Casimir inequalities for a spin-(½, 3/2, 1) Heisenberg strip with three sites and two octagons per cell

Each cell n ∈ ℤ has spins aₙ, bₙ and cₙ of lengths ½, 3/2 and 1 (ħ = 1), and

H = Σₙ [aₙ·bₙ + bₙ·cₙ₊₁ + aₙ·cₙ + cₙ·aₙ₊₂].

Bound the ground-state energy per cell, e, in exact rationals by adding angular momenta.

Bounds and percentage ranges are rounded outwards (lower ends down, upper ends up), but a fraction's decimal after ≈ is rounded to the nearest. The gap and percentages come from the printed bounds.

Averaged over n, let x = ⟨aₙ·bₙ⟩, y = ⟨bₙ·cₙ₊₁⟩, z = ⟨aₙ·cₙ⟩ and u = ⟨cₙ·aₙ₊₂⟩, so that e = x + y + z + u. A block here is two groups of spins, with one coupling inside each and one between them. The pairs in a group of total length A add up to [A(A + 1) − Σs(s + 1)]/2, and groups of lengths A ≥ B have a scalar product in [−B(A + 1), AB]. A block's lowest level is a linear inequality on the means, and a linear program combines these.

Single bonds give x ≥ −5/4, y ≥ −5/2, z ≥ −1 and u ≥ −1, so e ≥ −5/4 − 5/2 − 1 − 1 = −23/4 = −5.75.

Blocks of three spins:
- a₃·(c₁ + b₃) ≥ −½×(5/2 + 1), so x + u ≥ −7/4 (the last optimum had −9/4).
- c₂·(b₁ + a₂) ≥ −1×(2 + 1), so y + z ≥ −3 (was −7/2).
Then e = (x + u) + (y + z) ≥ −7/4 − 3 = −19/4 = −4.75. An optimal point is x = −1, y = −9/4, z = −3/4, u = −3/4. Such blocks of four, five or six gain nothing in x, y, z and u alone.

All two-group blocks of up to six among nine consecutive spins (ordered a₁, b₁, c₁, a₂, …), with 24 unknowns, stay at −19/4.

From above, take products of blocks in which two groups at full length are coupled to their least total spin. The projection theorem gives the moments, and a bond between blocks has their product. Periods of 1, 2 and 3 cells were searched.
- Single spins, repeated every two cells: point a₁, b₂, c₂ up and b₁, c₁, a₂ down. Then x = −3/4, y = −3/2, z = −1/2 and u = −1/2, so e ≤ −13/4 = −3.25.
- Pairs, repeated every two cells: couple b₁ with c₂ to total spin ½, pointing down, so that ⟨b₁·c₂⟩ = −5/2, ⟨bᶻ₁⟩ = −5/6 and ⟨cᶻ₂⟩ = 1/3; couple b₂ with a₂ to total spin 1, pointing up, so that ⟨a₂·b₂⟩ = −5/4, ⟨bᶻ₂⟩ = 5/4 and ⟨aᶻ₂⟩ = −1/4; point a₁ up and c₁ down. Then x = (−5/12 − 5/4)/2 = −5/6, y = (−5/2 − 5/4)/2 = −15/8, z = (−1/2 − 1/12)/2 = −7/24 and u = (−1/2 − 1/12)/2 = −7/24, so e ≤ −79/24 ≈ −3.2917.
- Up to five spins, repeated every cell: couple a₁ + c₂ (spin 3/2) with b₁ to a singlet, so that ⟨a₁·b₁⟩ = −5/4 and ⟨b₁·c₂⟩ = −5/2. Then x = −5/4, y = −5/2, z = 0 and u = 0, so e ≤ −15/4 = −3.75.

Numerically, locally translation-invariant density matrices on 8 spins certify e ≥ −4.485 (1 s for the best cluster tried), and a matrix-product state of bond dimension 32 certifies e ≤ −4.226 (2 s). The gap between the rational bounds −19/4 and −15/4 is 1.00, about 24% of |e| ≈ 4.226. By the numerical bounds, the rational lower bound's own error is 26 to 53% of that gap.

The matrix-product state has x = −1.004, y = −2.242, z = −0.500 and u = −0.480 (uncertified). Its excess over −19/4, which includes its own error, is the sum of each inequality's slack times its multiplier:

inequality | slack | multiplier | product
x + u ≥ −7/4 | 0.266 | 1 | 0.266
y + z ≥ −3 | 0.258 | 1 | 0.258

These products, from the rounded means, add up to 0.524.

With coupling J on the u bonds, e = x + y + z + Ju. Other blocks then matter too:
- c₂·(b₁ + a₂ + a₄) ≥ −1×(5/2 + 1), so y + z + u ≥ −7/2.

J | optimal x, y, z, u | e ≥
0 to 2 | −5/4, −5/2, −1/2, −1/2 | −17/4 − (1/2)J
2 to 4 | −3/4, −2, −1/2, −1 | −13/4 − J